The 4dσ level of SiH¹⁴⁺ at R = 0.5 bohr

An electron in ℝ³ has H = −½Δ − 14/r_A − 1/r_B in atomic units, with A and B fixed 0.5 apart. In ξ = (r_A+r_B)/0.5 and η = (r_B−r_A)/0.5, 4dσ has axial angular momentum m = 0, one node in ξ and 2 nodes in η. We enclose the 4dσ eigenvalue E.

Bounds are rounded outwards (lower ones down, upper ones up). Gaps and percentages come from the printed numbers, unless stated otherwise.

At R = 0 the level is the 4d state of charge 15, at −225/32. 2sσ, 3pσ and 4dσ never cross, so at large R they end at −49/2 (n = 2 on A), −98/9 (n = 3 on A) and −49/8 (n = 4 on A), 4dσ with parabolic numbers n₁ = 1, n₂ = 2.

With E = −8p², 2r_Ar_B(H−E) splits into
X = −∂(ξ²−1)∂ + p²(ξ²−1) − 7.5ξ on ξ > 1 and Y = −∂(1−η²)∂ + p²(1−η²) − 6.5η on |η| < 1.
Let α be X's second eigenvalue, and β Y's third. Both grow with p, and they cancel at the p of 4dσ. So any p and λ with α ≥ λ ≥ −β prove E ≥ −8p², and the reverse inequalities prove the reverse.

For a lower bound take p = 0.955 and λ = −7.45, and put ν = 7.5/2p = 750/191 and x = 1.91(ξ−1). Expand in Laguerre functions, f = e^(−x/2) Σ cₖLₖ(x). X is the diagonal 3.82(k+1/2) − ν(ν−1) − 7.5, plus D†D with D = x d/dx + x/2 − 559/191. D†D is a sum of squares that link neighbouring k. Dropping the squares that reach k ≥ 4 can only lower X + 7.45. It leaves a diagonal tail ≥ 5.64 and this form, exact in the proof and rounded here:
−9.632c₀² − 5.812c₁² − 1.992c₂² + 1.828c₃² + (2.927c₀ + c₁)² + (1.927c₁ + 2c₂)² + (0.9267c₂ + 3c₃)².
Gaussian elimination, here and below on the exact form, gives the pivots −1.07 (c₀), 6.93 (c₁), 0.724 (c₂), 0.149 (c₃). Each negative one counts an eigenvalue under λ, and with one negative pivot, α ≥ −7.45.

On series Σ (2l+1)uₗPₗ(η) of Legendre polynomials, Y − 7.45 has the form Σ [(2l+1)(l²+l−13.95)uₗ² + 6.5(l+1)(uₗ−uₗ₊₁)² + 0.912025(l+1)(l+2)(uₗ−uₗ₊₂)²/(2l+3)]. Dropping the squares that reach l ≥ 6 leaves a tail ≥ 28.05 and this symmetric 6×6 band matrix:
l | diagonal | to l+1 | to l+2 | pivot
0 | −6.842 | −6.5 | −0.6080 | −6.84
1 | −15.26 | −13 | −1.094 | −9.08
2 | −5.079 | −19.5 | −1.563 | 12.0
3 | 34.97 | −26 | −2.027 | 8.03
4 | 114.5 | −32.5 | – | 14.2
5 | 211.1 | – | – | 99.5
With 2 negative pivots, β ≥ 7.45 and E ≥ −8(0.955)² ≥ −7.297.

For an upper bound keep every square, but set the coefficients with k ≥ 4 or l ≥ 6 to zero, which can only raise α and β. At p = 0.95, λ = −7.5 and ν = 75/19, X + 7.5 gives
−9.734c₀² − 5.934c₁² − 2.134c₂² + 1.666c₃² + (2.947c₀ + c₁)² + (1.947c₁ + 2c₂)² + (0.9474c₂ + 3c₃)² + (−0.05263c₃)²,
with pivots −1.05 (c₀), 7.15 (c₁), 0.642 (c₂), −1.91 (c₃), so α < −7.5. Y − 7.5 gives Σ [(2l+1)(l²+l−14)uₗ² + 6.5(l+1)(uₗ−uₗ₊₁)² + 0.9025(l+1)(l+2)(uₗ−uₗ₊₂)²/(2l+3)]:
l | diagonal | to l+1 | to l+2 | pivot
0 | −6.898 | −6.5 | −0.6017 | −6.90
1 | −15.42 | −13 | −1.083 | −9.29
2 | −5.351 | −19.5 | −1.547 | 11.3
3 | 34.59 | −26 | −2.006 | 5.97
4 | 116.5 | −32.5 | – | −19.3
5 | 252.4 | – | – | 343
With 3 negative pivots, β < 7.5 and E < −7.220.

Keeping N Laguerre and L Legendre terms, and tuning p, gives these bounds on E. The spreads are the distances between the two bounds on α, and on β, at the true p.
N | L | α spread | β spread | lower | upper | gap/(−E) | time
0 | 0 | – | – | −24.4 | none | – | 6 ms
3 | 4 | 0.2 | 1 | −8.08 | −6.91 | 16% | 7 ms
4 | 6 | 8×10⁻⁵ | 0.006 | −7.2828 | −7.2770 | 0.080% | 8 ms
4 | 8 | 8×10⁻⁵ | 3×10⁻⁶ | −7.277421 | −7.277345 | 0.0010% | 7 ms
5 | 8 | 3×10⁻⁶ | 3×10⁻⁶ | −7.2774019 | −7.2773969 | 6.9×10⁻⁵% | 7 ms
6 | 10 | 3×10⁻⁷ | 2×10⁻¹⁰ | −7.27739895 | −7.27739871 | 3.3×10⁻⁶% | 8 ms
The first row, with no squares, solves 6p + 3.75/p − 14.0625/p² = 8. With long cuts but one whole group of squares omitted, the bound is −18.2 without 6.5(1−η) (150% too low), −10.9 without D†D (50% too low) and −7.69 without p²(1−η²) (5.7% too low).

Uncertified, the eigenfunctions of X and Y for 4dσ have ⟨ξ⟩ = 2.528, ⟨ξ²⟩ = 9.769, ⟨η⟩ = −0.294 and ⟨η²⟩ = 0.540. So ⟨1/r_A⟩ = 4(2.528 − 0.294)/(9.769 − 0.540) = 0.968, ⟨1/r_B⟩ = 4(2.528 + 0.294)/(9.769 − 0.540) = 1.22. Their unrounded values give ⟨−½Δ⟩ = 7.50 and, by the virial theorem, dE/dR = −0.45.

Going through the united atom's n = 4 shell, cuts that reach a gap of 0.01% before rounding give:
level | ξ, η nodes | p | N | L | E
4sσ | 3, 0 | 0.92 | 6 | 6 | [−6.7003, −6.7001]
4pσ | 2, 1 | 0.93 | 4 | 7 | [−6.9352, −6.9350]
4pπ | 2, 0 | 0.92 | 6 | 5 | [−6.7900, −6.7896]
4dσ | 1, 2 | 0.95 | 4 | 7 | [−7.2776, −7.2773]
4dπ | 1, 1 | 0.94 | 4 | 6 | [−7.0166, −7.0159]
4dδ | 1, 0 | 0.93 | 3 | 5 | [−6.8837, −6.8834]
4fσ | 0, 3 | 0.94 | 4 | 8 | [−7.1220, −7.1218]
4fπ | 0, 2 | 0.94 | 4 | 7 | [−7.0847, −7.0845]
4fδ | 0, 1 | 0.94 | 3 | 6 | [−7.0181, −7.0180]
4fφ | 0, 0 | 0.93 | 3 | 5 | [−6.9488, −6.9485]
This proves 4dσ < 4fσ < 4fπ < 4fδ < 4dπ < 4fφ < 4pσ < 4dδ < 4pπ < 4sσ.